Handy–Bessis bounds for a superconducting island with Josephson energy −8 cos φ + 1.2 cos 2φ + 1.2 sin 2φ + 3 cos 3φ

A superconducting island has H = 4n² + V in units of its charging energy e²/2C, with V = −8 cos φ + 1.2 cos 2φ + 1.2 sin 2φ + 3 cos 3φ. The phase φ has period 2π, and n = −i d/dφ counts Cooper pairs, with no cut-off. V has a local minimum of −9.13 at φ ≈ −0.882; a local minimum of −6.79 at φ ≈ 0.918; a local minimum of 6.00 at φ ≈ 2.97; a local maximum of −3.68 at φ ≈ 0.101; a local maximum of 6.66 at φ ≈ 2.45; a local maximum of 9.03 at φ ≈ −2.42. Bound the lowest level, E₀.

Bounds, including derived ones, are rounded outwards (lower ones down, upper ones up). Widths come from the printed numbers.

The lowest state has no node, so cₜ = ∫ψ cos tφ dφ and sₜ = ∫ψ sin tφ dφ are the moments of a positive measure. For a test function h, (H − E)h = R with
  R = −4h″ + (−8 cos φ + 1.2 cos 2φ + 1.2 sin 2φ + 3 cos 3φ − E)h.
At E = E₀, ∫Rψ dφ = 0. Taking h = cos tφ and sin tφ gives
  1.5cₜ₊₃ + 0.6cₜ₊₂ − 4cₜ₊₁ + [4t² − E]cₜ − 4cₜ₋₁ + 0.6cₜ₋₂ + 1.5cₜ₋₃ + 0.6sₜ₊₂ − 0.6sₜ₋₂ = 0
  −0.6cₜ₊₂ + 0.6cₜ₋₂ + 1.5sₜ₊₃ + 0.6sₜ₊₂ − 4sₜ₊₁ + [4t² − E]sₜ − 4sₜ₋₁ + 0.6sₜ₋₂ + 1.5sₜ₋₃ = 0
With c₀ = 1, in terms of E, c₁, s₁, c₂, s₂ and s₃,
  c₃ = (5E + 40c₁ − 6c₂ − 6s₂)/15
  s₄ = (10E + 50c₁ − 170s₁ + 50Es₁ − 12c₂ + 263s₂ − 30s₃)/75
  c₄ = (200 − 10E − 310c₁ + 50Ec₁ − 30s₁ + 137c₂ + 12s₂ − 30s₃)/75
  s₅ = (250 − 40E − 720c₁ + 100Ec₁ + 1655s₁ − 100Es₁ + 298c₂ − 4502s₂ + 250Es₂ + 1000s₃)/375
  c₅ = (−330 + 200E + 2287c₁ − 60Ec₁ + 240s₁ − 60Es₁ − 2790c₂ + 150Ec₂ − 570s₂ + 72s₃)/225

Their Toeplitz matrix must be positive. Where that fails, some h has R > 0, which the integral above forbids at E₀. At E = −5,
  h = 8.6 + 4 cos φ − sin φ + cos 2φ − sin 2φ − cos 3φ
  h″ = −4 cos φ + sin φ − 4 cos 2φ + 4 sin 2φ + 9 cos 3φ
  R = 25.5 − 34.1 cos φ + 0.1 sin φ + 25.32 cos 2φ − 5.18 sin 2φ − 16.2 cos 3φ + 5.8 sin 3φ + 11.2 cos 4φ − 1.5 sin 4φ + 0.9 cos 5φ − 2.1 sin 5φ − 1.5 cos 6φ
R is positive, with minimum 0.53 at φ ≈ −0.780. As h > 0 too, the local energy E + R/h exceeds E, and E₀ > −5 (Barta).
At E = −2,
  h = −12 − 15 cos φ − cos 2φ + cos 3φ
  h″ = 15 cos φ + 4 cos 2φ − 9 cos 3φ
  R = 36.9 + 0.1 cos φ − 9.6 sin φ + 1.1 cos 2φ − 14.4 sin 2φ − 3 cos 3φ − 9 sin 3φ − 27.1 cos 4φ − 0.6 sin 4φ − 0.9 cos 5φ + 0.6 sin 5φ + 1.5 cos 6φ
R is positive, with minimum 3.7 at φ ≈ 0.152. Here h changes sign at φ ≈ ±2.48. Kept only where h < 0, so that hR < 0, the test function is a trial state of energy below E, so E₀ < −2.
The table has the best bounds found as more moments are used, each with an exactly checked h. Diagonalization guides the search for E. The interval's width is relative to the first excitation energy, E₁ − E₀ ≈ 5.35.

moments up to | matrix size | E₀ | width | seconds
harmonic 4 | 5 | [−7.5, −0.8] | 1.3 | 0.03
harmonic 6 | 7 | [−4.9, −2.7] | 0.41 | 0.03
harmonic 8 | 9 | [−4.14, −3.92] | 0.041 | 0.06
harmonic 10 | 11 | [−4.0340, −4.0283] | 0.0011 | 0.1
harmonic 12 | 13 | [−4.03135, −4.03093] | 7.9×10⁻⁵ | 0.1
harmonic 14 | 15 | [−4.031147, −4.031135] | 2.2×10⁻⁶ | 0.2
harmonic 16 | 17 | [−4.03114113, −4.03114100] | 2.4×10⁻⁸ | 0.3

Perturbation theory about the free island multiplies its lowest state by 1 + h₁ + h₂ + …, with
  h₁ = (240 cos φ − 9 cos 2φ − 9 sin 2φ − 10 cos 3φ)/120
Its partial sums, of the terms as rounded, compare with the best bounds on E₀ as follows.

order | energy term | sum | (sum − nearer bound)/(E₁ − E₀)
0 and 1 | 0 | 0 | 0.75
2 | −1643/200 ≈ −8.22 | −8.22 | −0.78
3 | 1.45 | −6.77 | −0.51
4 | ≈ 15.11 | 8.34 | 2.3
5 | ≈ −8.18 | 0.16 | 0.78
6 | ≈ −56.55 | −56.39 | −9.8

Let E* be the lowest level for V = −8 cos φ + 1.2 cos 2φ + 0.6 sin 2φ + 3 cos 3φ. With test functions h,
  R = −4h″ + (−8 cos φ + 1.2 cos 2φ + 0.6 sin 2φ + 3 cos 3φ − E)h
  1.5cₜ₊₃ + 0.6cₜ₊₂ − 4cₜ₊₁ + [4t² − E]cₜ − 4cₜ₋₁ + 0.6cₜ₋₂ + 1.5cₜ₋₃ + 0.3sₜ₊₂ − 0.3sₜ₋₂ = 0
  −0.3cₜ₊₂ + 0.3cₜ₋₂ + 1.5sₜ₊₃ + 0.6sₜ₊₂ − 4sₜ₊₁ + [4t² − E]sₜ − 4sₜ₋₁ + 0.6sₜ₋₂ + 1.5sₜ₋₃ = 0
  c₃ = (5E + 40c₁ − 6c₂ − 3s₂)/15
  s₄ = (5E + 25c₁ − 170s₁ + 50Es₁ − 6c₂ + 272s₂ − 30s₃)/75
  c₄ = (200 − 10E − 310c₁ + 50Ec₁ − 15s₁ + 137c₂ + 6s₂ − 15s₃)/75
At E = −5,
  h = 9 + 6 cos φ − sin φ − 0.5 sin 2φ − cos 3φ
  h″ = −6 cos φ + sin φ + 2 sin 2φ + 9 cos 3φ
  R = 19.35 − 15.3 cos φ − 3.55 sin φ − 0.2 cos 2φ + 0.4 sin 2φ − 10.1 cos 3φ + 3.2 sin 3φ + 13.15 cos 4φ − 1.8 sin 4φ − 0.6 cos 5φ − 1.05 sin 5φ − 1.5 cos 6φ
R is positive, with minimum 0.87 at φ ≈ −0.659. Also h > 0, so E* > −5.
At E = −2,
  h = −15 − 20 cos φ − cos 2φ + cos 3φ
  h″ = 20 cos φ + 4 cos 2φ − 9 cos 3φ
  R = 50.9 − 8.9 cos φ − 6.3 sin φ + 10 cos 2φ − 9 sin 2φ − 15 cos 3φ − 6 sin 3φ − 34.6 cos 4φ − 0.3 sin 4φ − 0.9 cos 5φ + 0.3 sin 5φ + 1.5 cos 6φ
R is positive, with minimum 1.6 at φ ≈ 0.0670. Here h changes sign at φ ≈ ±2.37, so E* < −2.
Moments up to harmonic 16 put E* in [−3.96671674, −3.96671667], and E* − E₀ in [0.06442426, 0.06442446].